Barta's bound for the XY model on a doubly bridged pair of tetrahedra

For 8 spins 1/2, H = Σ (−SᵢˣSⱼˣ − SᵢʸSⱼʸ) over 14 bonds: 1–2, 1–3, 1–4, 2–3, 2–4, 3–4, 3–6, 4–5, 5–6, 5–7, 5–8, 6–7, 6–8, 7–8. Bound the lowest energy E with total Sᶻ = 0, and the step from E to the lowest energy with Sᶻ = 1.

Bounds are rounded outwards (lower ones down, upper ones up) unless marked “about”, and the stars' minima are rounded down. Errors and the step's range come from the printed bounds.

Every exchange element is −1/2, though the graph has odd loops, so E ≥ min Hψ/ψ for any ψ > 0 on the 70 configurations with 4 spins down. If a counts antiparallel bonds, ψ = 1 has Hψ/ψ = −0.5a. As a is at most 10 and averages 14×2×4×4/(8×7) = 8, −5 ≤ E ≤ −4.000.

Take ψ = tᵃ with t = 1.11. Exchanging an antiparallel bond's spins adds −½t^(the change in a) to the diagonal energy. The worst configuration at each a:
a | configurations | down spins of the worst | Hψ/ψ
10 | 10 | {1,3,5,7} | −½(2 + 4t⁻¹ + 4t⁻²) ≥ −4.426
9 | 16 | {1,3,5,6} | −½(3t + 2 + 3t⁻¹ + t⁻²) ≥ −4.423
8 | 22 | {1,4,5,7} | −½(2t² + 4t + 2) ≥ −4.453
7 | 16 | {1,3,4,5} | −½(t² + 3t + 2 + t⁻¹) ≥ −3.732
6 | 4 | {1,2,4,5} | −½(2t² + 4t) ≥ −3.453
2 | 2 | {1,2,3,4} | −½(2t⁶) ≥ −1.871
So E ≥ −4.453. Raising t worsens the row a = 8, and lowering it a = 10. Numerically, those values of a hold 29% and 27% of the true state's weight.

For comparison, a star of d bonds with Sᶻ = m has its lowest level at −Δ/4 − ½√((d+1)²/4 + (Δ² − 1)m²) if |m| ≤ (d − 1)/2, where Δ = 0 is the zz coupling. Its polarized states, at Δd/4, lie higher. H is half the sum of the stars of 3 and 4 bonds around every site, with the minima −4/4 and −½√(2.5² − 1×0.5²), so E ≥ ½(−4×1 − 4×1.225) = −4.45.

The eigenvector certifies −4.25870 ≤ E ≤ −4.25869. Barta's and Rayleigh's bounds, each optimized, with parameters counted after symmetry and errors relative to that upper end:
  tᵃ (1 parameter): −4.440 (4.3%) and −4.192 (1.6%)
  a factor per bond (4 parameters): −4.334 (1.8%) and −4.2573 (0.033%)
  + pairs at distance 2 (5 parameters): −4.324 (1.5%) and −4.2575 (0.028%)
  + all pairs (5 parameters): −4.324 (1.5%) and −4.2575 (0.028%)
Rayleigh's best t is about 1.218, and at its unrounded value Barta's bound is about −4.9.

With 3 spins down, such functions give [−3.951, −3.94747]. So by them alone the step lies between −3.951 + 4.2575 = 0.3065 and −3.94747 + 4.324 = 0.37653. That sector's eigenvector certifies [−3.94768, −3.94767], and the two eigenvectors narrow the difference to [0.31101, 0.31103].